Pairing the squares of a quadratic Hamiltonian

A particle in the plane has coordinates x, y and momenta p, q, with [x, p] = [y, q] = i. Find the lowest energy E₀ of H = (p − 6y)² + (2x + q)² + (2x + 3y + q)² + (−x + 3y − p)².

E₀ is rounded down, and the product state's energy is rounded up. Percentages come from the rounded numbers as printed.

Number the squared operators in order, with [Lⱼ, Lₖ] = icⱼₖ. Then Lⱼ² + Lₖ² ≥ |cⱼₖ|, the difference being (Lⱼ ± iLₖ)†(Lⱼ ± iLₖ). The pairings give
  c₁₂ = −2 − 6 = −8 and c₃₄ = −2 − 3 = −5: H ≥ 13
  c₁₃ = −2 − 6 = −8 and c₄₂ = 2 + 3 = 5: H ≥ 13
  c₁₄ = 1 and c₂₃ = −3: H ≥ 4

Rotating L₂, L₃ and L₄ keeps H, and turns the first pairing's bound into n·(e ± b) for any unit vector n, where e and b are the two columns above. A rotation of all four makes two pairs that commute with each other, so the best n is sharp. Here e + b = (−13, −3, −2) and e − b = (−3, −13, 4), with squared lengths 182 and 194. So E₀ = √194 > 13.928.

With symmetrized products, H = 9x² + 6xy + 2xp + 8xq + 54y² − 18yp + 6yq + 2p² + 2q². The best centred product state has √(9·2 − 1²) + √(54·2 − 3²) = 3√11 + √17 < 14.073, which is 1.0% too high, while the best plain pairing, 13, is 6.7% too low.